Diffusion coefficient of a generalized exclusion process with up to 3 particles a site

Each site of an infinite chain holds 0 to 3 particles. Strings of adjacent sites change at these rates:
10 ⇌ 01: 1 both ways
11 ⇌ 02: 3/2 forward, 3 back
12 ⇌ 03: 6 forward, 3 back
20 ⇌ 11: 3 forward, 3/2 back
21 ⇌ 12: 2 both ways
22 ⇌ 13: 4 forward, 1 back
30 ⇌ 21: 3 forward, 6 back
31 ⇌ 22: 1 forward, 4 back
32 ⇌ 23: 2 both ways
In equilibrium the sites are independent, and 0, 1, 2, 3 have probabilities 54/77, 18/77, 3/77, 2/77. Particles are conserved, so there is no gap: if nothing else is conserved, hydrodynamics predicts that a wave of small wave number k relaxes at the rate Dk². Bound the Green–Kubo coefficient D.

Bounds are rounded outwards (lower ones down, upper ones up). Percentages come from the printed bounds, and the one after “at least” is rounded down.

The density is 30/77, and the particle number's variance per site is χ = 2796/5929. By the Varadhan–Spohn formula, Dχ is the infimum of ΣPc(d + δG)². The sum is over the forward moves, of probability P, rate c and particle displacement d, and δG is the change in any weighted count G of local patterns. G = 0 gives Dχ ≤ (972/5929) + (324/5929)(3/2) + (54/5929)(6) + (162/5929)(3) + (54/5929)(2) + (9/5929)(4) + (108/5929)(3) + (36/5929) + (6/5929)(2) = 2784/5929, so D ≤ 232/233.

Upper bounds. Let N count a pattern, with * for any site. Scaling one count optimally removes b²/A, where b = ΣPc·d·δG and A = ΣPc·δG². For G = N(12) − N(21), the flux Pc splits by (d, δG) as (1, −1): 0.12599, (1, 0): 0.30564, (1, 1): 0.027933, (1, 2): 0.0099941. The distinct gains from a pattern of up to 2 sites that contains no 0, alone or less its mirror image:
G | b | A | D ≤
N(12) | −0.03903 | 0.1180 | 0.9684
N(13) | −0.003548 | 0.03072 | 0.9949
N(23) | 0.0007097 | 0.008587 | 0.9956
N(12) − N(21) | −0.07807 | 0.1939 | 0.9291
N(13) − N(31) | −0.007097 | 0.05537 | 0.9938
N(23) − N(32) | 0.001419 | 0.02071 | 0.9956
Together, N(12) − N(21), N(13) − N(31) and N(23) − N(32) have A = [[0.1939,−0.009579,0.01074], [−0.009579,0.05537,−0.007976], [0.01074,−0.007976,0.02071]] and b = (−0.07807, −0.007097, 0.001419). The weights −A⁻¹b = (0.423, 0.169, −0.223) remove b·A⁻¹b, and give D ≤ 0.9225.

Lower bounds. Take other reversible rates a, of either sign, on the same moves, such that forward minus backward rates in a window equal h(window less its last site) − h(window less its first). Then ΣPa·δG = 0 for every G, and Cauchy–Schwarz gives Dχ ≥ (ΣPad)²/Σ(Pa²/c).
With each rule padded to 2 sites, take a = 2 for 10→01, 2 for 11→02, 6 for 12→03, 4 for 20→11, 8 for 21→12, 4 for 22→13, 3 for 30→21, 1 for 31→22, −1 for 32→23. Then h = 2[1] + 4[2] + 3[3], where brackets test a pattern. So Dχ ≥ (4386/5929)²/(8067/5929), and D ≥ 0.8528.

Optimizing over all patterns, or all such rates, within a window:
sites | independent choices of a | D ≥ | D ≤ | seconds
2 | 3 | 0.8545 | 0.9225 | 0.01
3 | 3 | 0.8545 | 0.9214 | 0.06
4 | 24 | 0.9187 | 0.9212 | 1
5 | 78 | 0.9193 | – | 1

So 0.9193 ≤ D ≤ 0.9212, a width of 0.21% of the upper bound. The uncorrelated estimate G = 0 is too high by at least 8.0%. With the same rates at other densities (a on 4 sites, G on 3):
density | bound from G = 0 | D ≥ | D ≤
1518/40853 | 1.031 | 1.027 | 1.028
186/1631 | 1.058 | 1.035 | 1.037
10/7 | 0.8236 | 0.7428 | 0.7583
186/71 | 0.8631 | 0.8323 | 0.8366